Temple's inequality by Wick ordering in two dimensions

(a) A particle in two dimensions has H = −∇² + V with V = x⁴/2 + x³y/4 + y⁴/10 + x² + y² (ħ²/2m = 1). E₀ is its lowest energy. Enclose E₀ from the mean and variance of H in a Gaussian.
(b) As in (a), with V = x⁴/2 + x³y/4 + y⁴ + x² + y².
(c) As in (a), with V = x⁴/2 + x³y/4 + 2y⁴ + x² + y².

Bounds are rounded outwards (lower ones down, upper ones up), and energy variances are rounded up. Gaps and percentages come from the rounded numbers as printed.

(a) The ground state is unchanged by every reversal of coordinates that keeps V; let E₁ be the next such level. With V₀ = x² + y²,
  V − V₀ = (1/2)(x² + xy/4 − y²/3)² + (2/45)(15xy/16 + y²)² + 101x²y²/384
V₀'s first such excited state is the one that grows as x² times its Gaussian, at 1 + 1 + 2 + 2 = 6, so E₁ ≥ 6 = ρ. If E₁ ≥ ρ, then (H − E₀)(H − ρ) ≥ 0, so a state of mean energy η < ρ and variance σ² gives Temple's bounds η − σ²/(ρ − η) ≤ E₀ ≤ η.

If a Gaussian φ² gives x the variance α, the Wick powers :x²: = x² − α, :x³: = x³ − 3αx and :x⁴: = x⁴ − 6αx² + 3α² are orthogonal, with ⟨(:xⁿ:)²⟩ = n!αⁿ. Mixed powers are their products. In them, the constant term of Hφ/φ is η and the rest gives σ².

Take φ = e^(−3x²/4 − y²/2), with variances (1/3, 1/2). Then
  Hφ/φ = x⁴/2 + x³y/4 + y⁴/10 − 5x²/4 + 5/2
    = (1/2):x⁴: + (1/4):x³y: + (1/10):y⁴: − (1/4):x²: + (1/4):xy: + (3/10):y²: + 93/40
  σ² = (1/2)²(8/27) + (1/4)²(1/9) + (1/10)²(3/2) + (1/4)²(2/9) + (1/4)²(1/6) + (3/10)²(1/2) ≤ 0.166
with 45% of that from :x⁴:. So η = 93/40 and E₀ ≥ 93/40 − 0.166/(6 − 93/40) = 67027/29400 > 2.279.

Take φ = e^(−3x²/4 − 3y²/5), with variances (1/3, 5/12). Then
  Hφ/φ = x⁴/2 + x³y/4 + y⁴/10 − 5x²/4 − 11y²/25 + 27/10
    = (1/2):x⁴: + (1/4):x³y: + (1/10):y⁴: − (1/4):x²: + (1/4):xy: − (19/100):y²: + 371/160
  σ² = (1/2)²(8/27) + (1/4)²(5/54) + (1/10)²(625/864) + (1/4)²(2/9) + (1/4)²(5/36) + (19/100)²(25/72) ≤ 0.123
with 60% of that from :x⁴:. So η = 371/160 and E₀ ≥ 371/160 − 0.123/(6 − 371/160) > 2.285.

So 2.285 ≤ E₀ ≤ 2.319, a gap of 1.5% of the zero-point energy. Numerically (uncertified) E₀ ≈ 2.3047. On the same scale the lower bounds 2.279 and 2.285 miss it by 1.1% and 0.85%, and the upper bounds 2.325 and 2.319 by 0.88% and 0.62%.

(b) With V₀ = 9x²/4 + 9y²/4,
  V − V₀ = (1/2)(x² + xy/4 − y²/2 − 5/4)² + (7/8)(xy/14 + y² − 15/14)² + (13/28)(xy + 25/52)² − 1575/832
V₀'s first such excited state is the one that grows as x² times its Gaussian, at 3/2 + 3/2 + 3 + 3 = 9, so E₁ ≥ 9 − 1575/832 > 71/10 = ρ.

Take φ = e^(−x² − y²), with variances (1/4, 1/4). Then
  Hφ/φ = x⁴/2 + x³y/4 + y⁴ − 3x² − 3y² + 4
    = (1/2):x⁴: + (1/4):x³y: + :y⁴: − (9/4):x²: + (3/16):xy: − (3/2):y²: + 89/32
  σ² = (1/2)²(3/32) + (1/4)²(3/128) + (3/32) + (9/4)²(1/8) + (3/16)²(1/16) + (3/2)²(1/8) ≤ 1.04
with 61% of that from :x²:. So η = 89/32 and E₀ ≥ 89/32 − 1.04/(71/10 − 89/32) > 2.540.

Take φ = e^(−3x²/4 − 7y²/8), with variances (1/3, 2/7). Then
  Hφ/φ = x⁴/2 + x³y/4 + y⁴ − 5x²/4 − 33y²/16 + 13/4
    = (1/2):x⁴: + (1/4):x³y: + :y⁴: − (1/4):x²: + (1/4):xy: − (39/112):y²: + 1041/392
  σ² = (1/2)²(8/27) + (1/4)²(4/63) + (384/2401) + (1/4)²(2/9) + (1/4)²(2/21) + (39/112)²(8/49) ≤ 0.278
with 58% of that from :y⁴:. So η = 1041/392 and E₀ ≥ 1041/392 − 0.278/(71/10 − 1041/392) > 2.593.

So 2.593 ≤ E₀ ≤ 2.656, a gap of 2.4% of the zero-point energy. Numerically (uncertified) E₀ ≈ 2.6328. On the same scale the lower bounds 2.540 and 2.593 miss it by 3.5% and 1.5%, and the upper bounds 2.782 and 2.656 by 5.7% and 0.88%.

(c) With V₀ = 9x²/4 + 9y²/4,
  V − V₀ = (1/2)(x² + xy/4 − y²/2 − 5/4)² + (15/8)(xy/30 + y² − 1/2)² + (7/15)(xy + 45/112)² − 2375/1792
V₀'s first such excited state is the one that grows as x² times its Gaussian, at 3/2 + 3/2 + 3 + 3 = 9, so E₁ ≥ 9 − 2375/1792 > 38/5 = ρ.

Take φ = e^(−x² − y²), with variances (1/4, 1/4). Then
  Hφ/φ = x⁴/2 + x³y/4 + 2y⁴ − 3x² − 3y² + 4
    = (1/2):x⁴: + (1/4):x³y: + 2:y⁴: − (9/4):x²: + (3/16):xy: + 95/32
  σ² = (1/2)²(3/32) + (1/4)²(3/128) + 2²(3/32) + (9/4)²(1/8) + (3/16)²(1/16) ≤ 1.04
with 61% of that from :x²:. So η = 95/32 and E₀ ≥ 95/32 − 1.04/(38/5 − 95/32) = 25027/9120 > 2.744.

Take φ = e^(−3x²/4 − y²), with variances (1/3, 1/4). Then
  Hφ/φ = x⁴/2 + x³y/4 + 2y⁴ − 5x²/4 − 3y² + 7/2
    = (1/2):x⁴: + (1/4):x³y: + 2:y⁴: − (1/4):x²: + (1/4):xy: + 23/8
  σ² = (1/2)²(8/27) + (1/4)²(1/18) + 2²(3/32) + (1/4)²(2/9) + (1/4)²(1/12) ≤ 0.472
with 79% of that from :y⁴:. So η = 23/8 and E₀ ≥ 23/8 − 0.472/(38/5 − 23/8) > 2.775.

So 2.775 ≤ E₀ ≤ 2.875, a gap of 3.5% of the zero-point energy. Numerically (uncertified) E₀ ≈ 2.8483. On the same scale the lower bounds 2.744 and 2.775 miss it by 3.7% and 2.6%, and the upper bounds 2.969 and 2.875 by 4.2% and 0.94%.